Replacing the long-range repulsion in a C₁₂H₁₂ hydrocarbon with one hexagon by a short-range lower bound

The molecule is C₁₂H₁₂, with the SMILES C=CC=C1C(=C)C=CC(=C)C1=C. Its 12 carbons, numbered in that order, have one π orbital each, and the 12 bonds are 1–2–3–4–5–6, 7–8–9–10, 11–12, 4–11, 5–7 and 9–11. The Hamiltonian is H = −Σ tᵢⱼhᵢⱼ + U Σ nᵢ↑nᵢ↓ + Σ Vᵢⱼ(nᵢ − 1)(nⱼ − 1), where hᵢⱼ = Σσ (c†ᵢσ cⱼσ + h.c.) hops along a bond. The hopping tᵢⱼ is 2.2 eV on 2–3, 4–5, 4–11, 5–7, 8–9 and 9–11, and 2.6 eV on the other bonds, with U = 11.26 eV. The geometry is idealized as flat, with bonds of 1.4 Å, regular rings, radial bonds from the rings and 120° angles in the chains; 1–2–3–4 and 2–3–4–11 are trans. The last sum has each pair of atoms once. At r Å apart, Vᵢⱼ is Ohno's form U/√(1 + (Ur/14.4)²) rounded to 0.01 eV, which at the shortest distances gives 7.59 eV at 1.40 Å, 5.25 eV at 2.425 Å and 4.68 eV at 2.80 Å.

E₀ is the lowest energy of this finite Pariser–Parr–Pople model with 12 π electrons. How much of the repulsion can a short-range model keep, while staying below it as an operator?

Bounds are rounded outwards (lower ones down, upper ones up), and the uniform repulsion W is rounded down. Errors come from the printed numbers.

Up to one-body terms the repulsion is ½Σᵢⱼ Vᵢⱼnᵢnⱼ, with Vᵢᵢ = U. Some of its rows are:
atom 1: 11.26, 7.59, 5.25, 3.67, 3.28, 3.67, 2.51, 2.20, 2.31, 1.95, 2.87, 2.77
atom 2: 7.59, 11.26, 7.59, 5.25, 4.68, 5.25, 3.28, 2.77, 2.87, 2.31, 3.67, 3.28
atom 3: 5.25, 7.59, 11.26, 7.59, 5.25, 4.68, 3.67, 3.28, 3.67, 2.87, 5.25, 4.68
atom 4: 3.67, 5.25, 7.59, 11.26, 7.59, 5.25, 5.25, 4.68, 5.25, 3.67, 7.59, 5.25
atom 5: 3.28, 4.68, 5.25, 7.59, 11.26, 7.59, 7.59, 5.25, 4.68, 3.28, 5.25, 3.67
atom 6: 3.67, 5.25, 4.68, 5.25, 7.59, 11.26, 5.25, 3.67, 3.28, 2.51, 3.67, 2.87

Put xᵢ = nᵢ − 1, so that Σxᵢ = 0; all eigenvalues below are on such neutral vectors. If V − W is positive semidefinite on them, dropping ½x·(V − W)x can only lower the energy. This is Onsager's argument, and it leaves the repulsion W and a one-body potential. The simpler model's ground state, tried in the full H, also gives an upper bound. A uniform on-site W can be as large as V's least eigenvalue, 1.606 eV, whose charge pattern is (0.02, −0.08, 0.22, −0.49, 0.40, −0.10, −0.26, 0.26, −0.39, 0.12, 0.47, −0.16). With W = 1.6 eV, the dropped term's mean in H's numerical ground state is spread over V's eigenvectors as follows.

eigenvalue v | ⟨x²⟩ along it | ½(v − 1.6)⟨x²⟩
1.606 | 0.6943 | 0.002
2.254 | 0.6327 | 0.207
2.432 | 0.6555 | 0.273
2.860 | 0.5599 | 0.353
4.080 | 0.5550 | 0.688
4.458 | 0.4825 | 0.689
6.071 | 0.2390 | 0.534
6.734 | 0.2249 | 0.577
10.156 | 0.1271 | 0.544
13.351 | 0.0827 | 0.486
18.653 | 0.0577 | 0.492

A small semidefinite program then chooses, for each of three ranges, a W that is positive semidefinite on neutral vectors and makes that mean nearly least, and V − W ⪰ 0 is checked exactly after rounding. The longest-ranged W is not shown. The table has each entry where some W isn't 0.

atom or pair | V | W on-site | W up to one bond
1 | 11.26 | 5.52 | 5.62
2 | 11.26 | 1.07 | 2.49
3 | 11.26 | 2.70 | 4.45
4 | 11.26 | 1.21 | 3.64
5 | 11.26 | 0.15 | 3.31
6 | 11.26 | 5.42 | 4.70
7 | 11.26 | 2.40 | 4.83
8 | 11.26 | 2.94 | 5.03
9 | 11.26 | 0.15 | 3.00
10 | 11.26 | 5.38 | 4.81
11 | 11.26 | 1.00 | 4.47
12 | 11.26 | 3.42 | 5.36
1–2 | 7.59 | 0 | 0.77
2–3 | 7.59 | 0 | 0.83
3–4 | 7.59 | 0 | 1.24
4–5 | 7.59 | 0 | 0.94
4–11 | 7.59 | 0 | 1.13
5–6 | 7.59 | 0 | 0.96
5–7 | 7.59 | 0 | 1.04
7–8 | 7.59 | 0 | 2.06
8–9 | 7.59 | 0 | 0.89
9–10 | 7.59 | 0 | 0.67
9–11 | 7.59 | 0 | 1.13
11–12 | 7.59 | 0 | 1.74

Each interacting model's energy is certified by Barta's inequality in Lieb's cone of spin-reflection-positive states, in about 4.3 s. The best determinant found, which breaks spin symmetry with |n↑ − n↓| up to 0.27, gives −24.321 eV, which is 1.931 eV above the last row's upper bound. Errors are measured from that bound, as shares of this correlation energy.

W | largest eigenvalue of V − W | dropped term's mean in H's state | Σ⟨nᵢ↑nᵢ↓⟩ in the simpler model | E₀ ≥ | E₀ ≤ | lower bound's error
none (Hartree) | 18.65 | 8.294 | 3.00 | −36.501 | −24.021 | 531%
uniform on-site | 17.05 | 4.845 | 2.66 | −31.976 | −25.142 | 296%
on-site | 16.04 | 2.946 | 2.39 | −29.719 | −25.573 | 180%
up to one bond | 13.14 | 1.568 | 2.31 | −27.976 | −26.062 | 89%
up to two bonds | 7.87 | 0.862 | 2.24 | −27.180 | −26.175 | 48%
all of V | 0.00 | 0.000 | 2.16 | −26.253 | −26.252 | –

Cutting V off in the fluctuations x, while keeping the one-body potential, isn't safe. Taking U alone or U and the bonds' Vᵢⱼ as W leaves least eigenvalues of −9.65 and −11.55 eV in V − W, and gives energies of about −15.223 and −34.244 eV, the first of which is above E₀.